Handy–Bessis bounds for the well 2x⁸ − 0.25x⁶ + 3x⁴ + 8x

A particle on the whole line has H = p² + V, with V = 2x⁸ − 0.25x⁶ + 3x⁴ + 8x and ħ = 2m = 1. Bound the lowest level, E₀.

Bounds, including derived ones, are rounded outwards (lower ones down, upper ones up). Widths come from the printed numbers.

The lowest state has no node, so μₜ = ∫xᵗψ dx are the moments of a positive measure. For a test function h, (H − E)h = R with
  R = −h″ + (2x⁸ − 0.25x⁶ + 3x⁴ + 8x − E)h.
At E = E₀, ∫Rψ dx = 0. Taking h = xᵗ gives
  2μₜ₊₈ − 0.25μₜ₊₆ + 3μₜ₊₄ + 8μₜ₊₁ − Eμₜ − t(t − 1)μₜ₋₂ = 0
With μ₀ = 1, in terms of E, μ₁, μ₂, μ₃, μ₄, μ₅, μ₆ and μ₇,
  μ₈ = 0.5E − 4μ₁ − 1.5μ₄ + 0.125μ₆
  μ₉ = 0.5Eμ₁ − 4μ₂ − 1.5μ₅ + 0.125μ₇
  μ₁₀ = (64 + 4E − 32μ₁ + 32Eμ₂ − 256μ₃ − 12μ₄ − 95μ₆)/64
  μ₁₁ = (192μ₁ + 4Eμ₁ − 32μ₂ + 32Eμ₃ − 256μ₄ − 12μ₅ − 95μ₇)/64

Their Hankel matrix must be positive. For instance,
  μ₆μ₈ − μ₇² = 0.5Eμ₆ − 4μ₁μ₆ − 1.5μ₄μ₆ + 0.125μ₆² − μ₇² ≥ 0
Where that fails, some h has R > 0, which the integral above forbids at E₀. At E = −2.8,
  h = x⁴ + 2.5x³ − 1.3x + 1.84
  h″ = 12x² + 15x
  R = 2x¹² + 5x¹¹ − 0.25x¹⁰ − 3.225x⁹ + 6.68x⁸ + 7.825x⁷ − 0.46x⁶ + 4.1x⁵ + 28.32x⁴ + 7x³ − 22.4x² − 3.92x + 5.152
R is positive, with minimum 0.093 at x ≈ −0.789. As h > 0 too, the local energy E + R/h exceeds E, and E₀ > −2.8 (Barta).
At E = 3,
  h = x⁶ + 3x⁵ − 3x⁴ − 10x³ + 8x² + 10x − 6
  h″ = 30x⁴ + 60x³ − 36x² − 60x + 16
  R = 2x¹⁴ + 6x¹³ − 6.25x¹² − 20.75x¹¹ + 19.75x¹⁰ + 31.5x⁹ − 23x⁸ − 24.5x⁷ + 46.5x⁶ − 3x⁵ − 119x⁴ + 34x³ + 92x² − 18x + 2
R is positive, with minimum 1.1 at x ≈ 0.0950. Here h changes sign at x ≈ −1.19 and 0.533. Kept only where h < 0, so that hR < 0, the test function is a trial state of energy below E, so E₀ < 3.
The table has the best bounds found as more moments are used, each with an exactly checked h. Diagonalization guides the search for E. The interval's width is relative to the first excitation energy, E₁ − E₀ ≈ 6.90.

moments up to | matrix size | E₀ | width | seconds
x⁸ | 5 | ≥ −5.0 | — | 0.02
x¹⁰ | 6 | ≥ −5.0 | — | 0.03
x¹² | 7 | ≥ −2.7 | — | 0.02
x¹⁴ | 8 | [−1.3, 2.1] | 0.49 | 0.04
x¹⁶ | 9 | [−1.2, −0.30] | 0.13 | 0.05
x²⁰ | 11 | [−0.575, −0.46] | 0.017 | 0.07
x²⁴ | 13 | [−0.564, −0.544] | 0.0029 | 0.1
x²⁸ | 15 | [−0.5505, −0.5470] | 5.1×10⁻⁴ | 0.2
x³² | 17 | [−0.54961, −0.54911] | 7.2×10⁻⁵ | 0.2
x⁴⁰ | 21 | [−0.5493314, −0.549320] | 1.7×10⁻⁶ | 0.3

Any positive factor may multiply both the measure and the test function, which changes the recursion. With moments up to x²⁰, and factors scaled to the diagonalized state's size:

factor | E₀ | width
exp(−0.3x²) | [−0.590, −0.48] | 0.016
exp(−0.7x²) | [−0.62, −0.521] | 0.014
exp(−2x²) | [−0.567, −0.48] | 0.013
exp(−0.2x⁴) | [−0.572, −0.538] | 0.0049
exp(−0.4x⁴) | [−0.561, −0.5462] | 0.0021
exp(−x⁴) | [−19.3, −0.528] | 2.7

With the factor exp(−0.4x⁴),
  R = −h″ + 3.2x³h′ + (2x⁸ − 2.81x⁶ + 3x⁴ + 4.8x² + 8x − E)h
  2μₜ₊₈ − 2.81μₜ₊₆ + 3μₜ₊₄ + 1.6(2t + 3)μₜ₊₂ + 8μₜ₊₁ − Eμₜ − t(t − 1)μₜ₋₂ = 0
At E = −0.7,
  h = x⁸ + 5x⁷ + 3x⁶ − 24x⁵ − 20x⁴ + 66x³ + 12x² − 92x + 59.1
  h′ = 8x⁷ + 35x⁶ + 18x⁵ − 120x⁴ − 80x³ + 198x² + 24x − 92
  h″ = 56x⁶ + 210x⁵ + 90x⁴ − 480x³ − 240x² + 396x + 24
  R = 2x¹⁶ + 10x¹⁵ + 3.19x¹⁴ − 62.05x¹³ − 45.43x¹² + 214.44x¹¹ + 119.6x¹⁰ − 297.46x⁹ + 137.18x⁸ − 15.18x⁷ − 727.971x⁶ + 287.6x⁵ + 735.7x⁴ − 113.8x³ − 203.92x² + 12.4x + 17.37
R is positive, with minimum 0.051 at x ≈ −0.423. Also h > 0, so E₀ > −0.7.
At E = −0.4,
  h = x⁸ − 4x⁷ − 5x⁶ + 30x⁵ + 30x⁴ − 75x³ − 13x² + 108x − 62
  h′ = 8x⁷ − 28x⁶ − 30x⁵ + 150x⁴ + 120x³ − 225x² − 26x + 108
  h″ = 56x⁶ − 168x⁵ − 150x⁴ + 600x³ + 360x² − 450x − 26
  R = 2x¹⁶ − 8x¹⁵ − 12.81x¹⁴ + 71.24x¹³ + 77.05x¹² − 246.3x¹¹ − 94.9x¹⁰ + 415.95x⁹ − 149.07x⁸ + 53.92x⁷ + 845.22x⁶ − 336x⁵ − 769.6x⁴ + 130x³ + 201.2x² − 2.8x + 1.2
R is positive, with minimum 0.58 at x ≈ −0.736. Here h changes sign at x ≈ −1.64 and 0.842, so E₀ < −0.4.

moments up to | E₀ with this factor | width | seconds
x⁸ | ≥ −2.8 | — | 0.02
x¹⁰ | [−2.6, 7.8] | 1.5 | 0.04
x¹² | [−1.2, 0.6] | 0.26 | 0.04
x¹⁴ | [−0.82, −0.33] | 0.071 | 0.04
x¹⁶ | [−0.65, −0.43] | 0.032 | 0.05
x²⁰ | [−0.561, −0.5462] | 0.0021 | 0.08
x²⁴ | [−0.5500, −0.54902] | 1.4×10⁻⁴ | 0.1
x²⁸ | [−0.54940, −0.549304] | 1.4×10⁻⁵ | 0.2
x³² | [−0.5493305, −0.5493263] | 6.1×10⁻⁷ | 0.2
x⁴⁰ | [−0.54932781, −0.54932779] | 2.9×10⁻⁹ | 0.4

Perturbation theory about the oscillator 16x², whose lowest state is exp(−2x²), multiplies that state by 1 + h₁ + h₂ + …, with
  h₁ = (−2048x + 1859x² − 252x⁴ − 64x⁶ − 64x⁸)/2048
Its partial sums, of the terms as rounded, compare with the best bounds on E₀ as follows.

order | energy term | sum | (sum − nearer bound)/(E₁ − E₀)
0 and 1 | 2237/1024 ≈ 2.1846 | 2.1846 | 0.40
2 | ≈ −1.3127 | 0.8719 | 0.21
3 | ≈ −0.8474 | 0.0245 | 0.083
4 | ≈ −0.5565 | −0.5320 | 0.0025
5 | ≈ 0.1897 | −0.3423 | 0.030
6 | ≈ −7.3732 | −7.7155 | −1.0

Let E* be the lowest level for V = 2x⁸ − 0.25x⁶ + 1.5x⁴ + 8x. With test functions exp(−0.4x⁴) h,
  R = −h″ + 3.2x³h′ + (2x⁸ − 2.81x⁶ + 1.5x⁴ + 4.8x² + 8x − E)h
  2μₜ₊₈ − 2.81μₜ₊₆ + 1.5μₜ₊₄ + 1.6(2t + 3)μₜ₊₂ + 8μₜ₊₁ − Eμₜ − t(t − 1)μₜ₋₂ = 0
  μ₈ = 0.5E − 4μ₁ − 2.4μ₂ − 0.75μ₄ + 1.405μ₆
  μ₉ = 0.5Eμ₁ − 4μ₂ − 4μ₃ − 0.75μ₅ + 1.405μ₇
  μ₁₀ = (40000 + 28100E − 224800μ₁ − 134880μ₂ + 20000Eμ₂ − 160000μ₃ − 266150μ₄ + 48961μ₆)/40000
At E = −1.4,
  h = x⁶ + 20x³ + 10x² − 26x + 21
  h′ = 6x⁵ + 60x² + 20x − 26
  h″ = 30x⁴ + 120x + 20
  R = 2x¹⁴ − 2.81x¹² + 40x¹¹ + 21.5x¹⁰ − 108.2x⁹ + 37.9x⁸ + 111.06x⁷ − 42.61x⁶ + 249x⁵ + 273.5x⁴ − 100x³ − 93.2x² + 11.6x + 9.4
R is positive, with minimum 0.34 at x ≈ −0.423. Also h > 0, so E* > −1.4.
At E = −0.7,
  h = x⁶ + 10x⁵ + 20x⁴ − 50x³ − 24x² + 104x − 57
  h′ = 6x⁵ + 50x⁴ + 80x³ − 150x² − 48x + 104
  h″ = 30x⁴ + 200x³ + 240x² − 300x − 48
  R = 2x¹⁴ + 20x¹³ + 37.19x¹² − 128.1x¹¹ − 102.7x¹⁰ + 363.5x⁹ + 7.44x⁸ − 151.24x⁷ + 556.87x⁶ − 397x⁵ − 770.3x⁴ + 405x³ + 301.6x² − 83.2x + 8.1
R is positive, with minimum 1.8 at x ≈ −0.885. Here h changes sign at x ≈ −1.73 and 0.892, so E* < −0.7.
Moments up to x⁴⁰ put E* in [−1.02635688, −1.02635685], and E* − E₀ in [−0.47702909, −0.47702904].